Bosons at fillings 1, 3 and 20 of graphene's N = 1 Landau level, with softened Coulomb repulsion

Spinless bosons on the infinite plane are confined to graphene's N = 1 Landau level, with ν particles per flux quantum. Lengths are in magnetic lengths. The Coulomb law is softened over a length 1. The pair potential is v(r) = 1/√(r² + 1), with transform v̂(k) = 2π exp(−k)/k. The level's form factor is F = 1 − (1/4)x, with x = k². We bound ε, the least interaction energy per particle less the uniform mean field, in this projected model.

Bounds are rounded outwards: lower ones and their terms down, and upper ones (the trial states' energies) up. Gaps and percentages come from the printed numbers.

The guiding centres Rⱼ have a structure factor s = ⟨|Σⱼ exp(ik·Rⱼ)|²⟩/N ≥ 0, averaged over angles and without the mean density's peak. Write x = k² and [f] = ∫s f exp(−x/2) dx. A particle has on average aₘ = 2ν − 2(−1)ᵐ + [Lₘ] ≥ 0 partners of relative angular momentum m, with Laguerre's Lₘ(x). The statistics make aₘ = 0 for odd m. With U = (1 − (1/4)x)² v̂/(4π), ε = ε₀ + [U]/2, where ε₀ = −½∫U exp(−x/2) dx = −0.2674, rounded down. Since s ≥ 0, any W ≤ U has [W] ≤ [U]. A certificate is a W whose moment the constraints bound from below. Interval arithmetic proves each inequality for all x > 0.

ν = 1. No short certificate was found that gains much.

ν = 3. No short certificate was found that gains much.

ν = 20.
W = −0.000215L₁ − 0.00018L₃ + 0.000092L₅ + 0.000064L₆ + 0.000024L₇ = −0.000215 − 0.000257x + 0.001844x²/2 − 0.00286x³/6 + 0.00226x⁴/24 − 0.00098x⁵/120 + 0.000232x⁶/720 − 0.000024x⁷/5040 ≤ U

x | 0.5 | 1 | 2 | 3.9 | 7 | 12.6 | 20.7
U | 0.2669 | 0.1035 | 0.0215 | 0.00002 | 0.0075 | 0.0187 | 0.0202
W | −0.0002 | 0.0001 | 0.0004 | 0.00002 | 0.0025 | 0.0186 | 0.0079

So [W] = 0.000686 + 0.00043ν + 0.000064a₆, and ε ≥ −0.2674 + 0.0046 = −0.2628.

From above, a condensate with one vortex in each cell of area 2π has ε = νΣU(G²) exp(−G²/2), over nonzero reciprocal vectors. The triangular lattice's first shells, of six each, have G² = 4π/√3 times 1, 3 and 4, where U = 0.008315, 0.01991 and 0.01662. The table sums all shells, unrounded, and its rectangular lattice is the best of 93 shapes tried.

State | ν = 1 | ν = 3 | ν = 20
triangular vortex lattice | 0.002 | 0.004 | 0.027
square vortex lattice | 0.002 | 0.004 | 0.022
rectangular vortex lattice, sides 1 : √2.75 | 0.001 | 0.001 | 0.006

Optimized lower bounds follow, first from the pair constraints up to a given m, and last with one group of them left out.

Constraints | ν = 1 | ν = 3 | ν = 20 | Time
s ≥ 0 alone | −0.268 | −0.268 | −0.268 | –
m ≤ 1 | −0.268 | −0.268 | −0.268 | 0.02 s
m ≤ 3 | −0.268 | −0.268 | −0.268 | 0.02 s
m ≤ 5 | −0.268 | −0.267 | −0.264 | 0.03 s
m ≤ 7 | −0.267 | −0.267 | −0.263 | 0.05 s
m ≤ 11 | −0.267 | −0.267 | −0.263 | 0.05 s
m ≤ 15 | −0.267 | −0.267 | −0.263 | 0.08 s
m ≤ 19 | −0.267 | −0.267 | −0.263 | 0.09 s
m ≤ 19 without the statistics' zeros | −0.268 | −0.268 | −0.268 | –
m ≤ 19 without aₘ ≥ 0 | −0.268 | −0.267 | −0.264 | –

With gaps relative to |ε₀|:
At ν = 1, −0.267 ≤ ε ≤ 0.001 (100.2%).
At ν = 3, −0.267 ≤ ε ≤ 0.001 (100.2%).
At ν = 20, −0.2628 ≤ ε ≤ 0.006 (101%).